BN¹¹⁺ at a bond length of 2.5, 4pπ state: a lower bound for an excited state, by cutting at its nodes

An electron moves around two fixed nuclei on the z axis: A, of charge 7, at z = −1.25, and B, of charge 5, at z = 1.25. Its distances are a from A and b from B. In atomic units, without the constant Coulomb energy between A and B,
  H = −∇²/2 + V, with V = −7/a − 5/b.
Use the prolate spheroidal coordinates λ = 2(a + b)/5 and μ = 2(a − b)/5, and let p = λ² − μ², so that λ ≥ 1, −1 ≤ μ ≤ 1 and V = 8μ/(5p) − 48λ/(5p). The eigenfunctions with angular momentum 1 about the axis can be taken to be (x + iy) times a function of λ times a function of μ. E is the energy of the one with two nodes in λ and no nodes in μ, named here by its united-atom limit. Numerically, E ≈ −2.73073 (computed). The task is to prove E ≥ −2.734 without a basis set.

With the factor x + iy taken out, 3.125p(H + 2.734) acts as the sum of
  L = −(λ² − 1)∂²/∂λ² − 4λ∂/∂λ + 8.54375λ² − 30λ and
  M = −(1 − μ²)∂²/∂μ² + 4μ∂/∂μ + 5μ − 8.54375μ².
Let F be L's eigenvalue with two nodes, and G be M's with no nodes. If −2.734 is replaced by a higher energy, F + G falls, because p > 0, and it vanishes at E. So the claim is that F + G ≥ 0. Numerically F ≈ 4.2226 and G ≈ −4.1792, so the two lower bounds can afford to lose 0.0434 between them.

To bound an eigenvalue with n nodes, cut the range at any n points. Vanishing there is n conditions, so by the min–max principle the eigenvalue is at least the lowest of the pieces' own lowest eigenvalues, for functions that vanish at the cuts. Nothing is lost if the cuts are at the true nodes. By Barta's inequality, a piece's lowest eigenvalue is at least the infimum of w = Lφ/φ, or Mφ/φ, for any smooth φ that is positive inside it. Take φ to be exp(−S) times a factor that vanishes at the cuts, with separate coefficients in S on each piece. Each round works on one variable, and first tries moving its cuts, if any are free to move. If there are none, or that wins back too little of the loss, it adds a term instead. The terms to try are drawn at random from a short list, with some constants sized from the computed mean of λ on its outermost piece. They are judged by the total over the pieces, since moving the cuts can share out a gain. Optimized values are only computed. The losses come from the printed numbers, as does the final percentage, which is rounded up.

A hydrogen-like 4p orbital with this energy has its radial nodes at r ≈ 0.591 and 1.55. At that distance from the axis in the midplane, λ = √(1 + 0.64r²), so first cut at λ = 1.1 and 1.6. With only λ in S, some piece has no bound (computed), so include ln(λ) too.
On 1 ≤ λ ≤ 1.1, with φ = (1.1 − λ) exp(−αλ − β ln(λ)),
  w = −β(λ² − 1)/λ² + 4β + (4α − 30)λ + 8.54375λ² − 2β(λ² − 1)/(λ(1.1 − λ)) − 2α(λ² − 1)/(1.1 − λ) + 4λ/(1.1 − λ) − (β/λ + α)²(λ² − 1).
The best choice is α ≈ 21.40 and β ≈ −12.39, for which inf w ≈ 54.6.
On 1.1 ≤ λ ≤ 1.6, with φ = (1.6 − λ)(λ − 1.1) exp(−αλ − β ln(λ)),
  w = −β(λ² − 1)/λ² + 4β + (4α − 30)λ + 8.54375λ² + 2β(2.7 − 2λ)(λ² − 1)/(λ(1.6 − λ)(λ − 1.1)) − (2 + 10.8λ − 10λ²)/((1.6 − λ)(λ − 1.1)) + 2α(2.7 − 2λ)(λ² − 1)/((1.6 − λ)(λ − 1.1)) − (β/λ + α)²(λ² − 1).
The best choice is α ≈ −12.97 and β ≈ 23.60, for which inf w ≈ −1.7.
On λ ≥ 1.6, with φ = (λ − 1.6) exp(−αλ − β ln(λ)),
  w = −β(λ² − 1)/λ² + 4β + (4α − 30)λ + 8.54375λ² + 2β(λ² − 1)/(λ(λ − 1.6)) + 2α(λ² − 1)/(λ − 1.6) − 4λ/(λ − 1.6) − (β/λ + α)²(λ² − 1).
The best choice is α ≈ 2.63 and β ≈ −0.915, for which inf w ≈ −9.8.

μ needs no cut.
On −1 ≤ μ ≤ 1, with φ = exp(−αμ),
  w = −α²(1 − μ²) + (5 − 4α)μ − 8.54375μ².
The best choice is α ≈ 1.25, for which inf w ≈ −8.5.

Round 1. The bounds lose 14 on F and 4.3 on G, so work on F. The lowest piece is λ ≥ 1.6. A piece's level rises as it shrinks, so adjust the cuts numerically, towards equal bounds. Rounded, the new cuts are at λ = 1.316 and 2.112, and inf w on the pieces is 3.69, 3.69 and 3.67.

Round 2. The bounds lose 0.55 on F and 4.3 on G, so work on G. The best S is about 1.25μ, for which w is −7.2, −3.3, −1.6, −2.7 and −6.0 at μ = −0.9, −0.5, 0, 0.4 and 0.8. Try another term in S:
  term | inf w
  μ³ | −8.54
  μ² | −4.59
  ln(1 + μ²) | −4.50
Keep ln(1 + μ²), so that S = αμ + β ln(1 + μ²).

Round 3. The bounds lose 0.55 on F and 0.32 on G, so work on F. An attempt to move the cuts gains little. The piece whose bound is furthest below its own computed level is λ ≥ 2.112, where the best S is about 2.9229λ − 2.71 ln(λ), for which w is 28.99, 5.30, 3.96, 9.67 and 20.96 at λ = 2.2, 2.5, 3.1, 4.8 and 7.9. Try another term in S:
  term | inf w on each piece
  λ³ | 3.76, 3.70, 3.67
  1/(5 + λ) | 3.76, 3.70, 4.84
  ln(1 + λ) | 3.75, 3.70, 4.86
On the unbounded piece, λ² or λ³ would send w to −∞, so neither is ever used there, and the last entry in such a row is just the old bound.
Keep ln(1 + λ), which has the highest total, so that S = αλ + β ln(λ) + γ ln(1 + λ).

Round 4. The bounds lose 0.52 on F and 0.32 on G, so work on F. The lowest piece is 1.316 ≤ λ ≤ 2.112. A piece's level rises as it shrinks, so adjust the cuts numerically, towards equal bounds. Rounded, the new cuts are at λ = 1.3107 and 2.0916, and inf w on the pieces is 4.170, 4.173 and 4.173.

Round 5. The bounds lose 0.053 on F and 0.32 on G, so work on G. The best S is about 1.2493μ − 1.011 ln(1 + μ²), for which w is −4.29, −4.42, −3.58, −1.57 and −2.43 at μ = −0.9, −0.5, 0, 0.4 and 0.8. Try another term in S:
  term | inf w
  μ³ | −4.446
  1/(2 + μ) | −4.387
  ln(2 + μ) | −4.391
  ln(2 − μ) | −4.223
  μ⁶ | −4.348
Keep ln(2 − μ), so that S = αμ + β ln(1 + μ²) + γ ln(2 − μ).

Round 6. The bounds lose 0.053 on F and 0.044 on G, so work on F. An attempt to move the cuts gains little. The piece whose bound is furthest below its own computed level is λ ≥ 2.0916, where the best S is about 2.21883λ − 13.62 ln(λ) + 17.4 ln(1 + λ), for which w is 77.003, 4.176, 4.228, 6.420 and 51.340 at λ = 2.1, 2.5, 3.1, 4.7 and 7.9. Try another term in S:
  term | inf w on each piece
  ln(5 + λ) | 4.175, 4.174, 4.198
  1/(5 + λ) | 4.175, 4.174, 4.280
  1/(1 + λ) | 4.175, 4.174, 4.222
Keep 1/(5 + λ), which has the highest total, so that S = αλ + β ln(λ) + γ ln(1 + λ) + δ/(5 + λ).

Round 7. The bounds lose 0.049 on F and 0.044 on G, so work on F. The lowest piece is 1.3107 ≤ λ ≤ 2.0916. A piece's level rises as it shrinks, so adjust the cuts numerically, towards equal bounds. Rounded, the new cuts are at λ = 1.31018 and 2.08969, and inf w on the pieces is 4.2162, 4.2156 and 4.2161.

Round 8. The bounds lose 0.0070 on F and 0.044 on G, so work on G. The best S is about 3.0882μ − 0.1752 ln(1 + μ²) + 2.8 ln(2 − μ), for which w is −4.221, −4.215, −3.900, −3.662 and −4.176 at μ = −0.9, −0.5, 0, 0.4 and 0.8. Try another term in S:
  term | inf w
  μ³ | −4.1898
  μ⁴ | −4.2052
  ln(2 + μ) | −4.1993
Keep μ³, so that S = αμ + β ln(1 + μ²) + γ ln(2 − μ) + δμ³.

The bounds are now about 4.2156 and −4.1898, whose sum is safely positive. So it is enough to prove F ≥ 4.2 and G ≥ −4.2. On each piece, try subsets of the terms, and keep the fewest that leave room for rounding. Round their coefficients one at a time, optimizing the rest again. With these rounded coefficients, each piece's inequality is one for a polynomial on an interval, and is proved by Bernstein subdivision:
  1 ≤ λ ≤ 1.31018: φ = (1.31018 − λ) exp(−S) with S = 12.82λ + 25.2 ln(1 + λ) + 800/(5 + λ) gives w ≥ 4.2
  1.31018 ≤ λ ≤ 2.08969: φ = (2.08969 − λ)(λ − 1.31018) exp(−S) with S = 2.964λ − 1.36 ln(1 + λ) gives w ≥ 4.2
  λ ≥ 2.08969: φ = (λ − 2.08969) exp(−S) with S = −2.402λ − 55.33 ln(λ) + 191.5 ln(1 + λ) + 1600/(5 + λ) gives w ≥ 4.2
  −1 ≤ μ ≤ 1: φ = exp(−S) with S = 3.68μ + 3.8 ln(2 − μ) − 0.025μ³ gives w ≥ −4.2
Hence F + G ≥ 0, and E ≥ −2.734, which is within 0.12% of the computed E.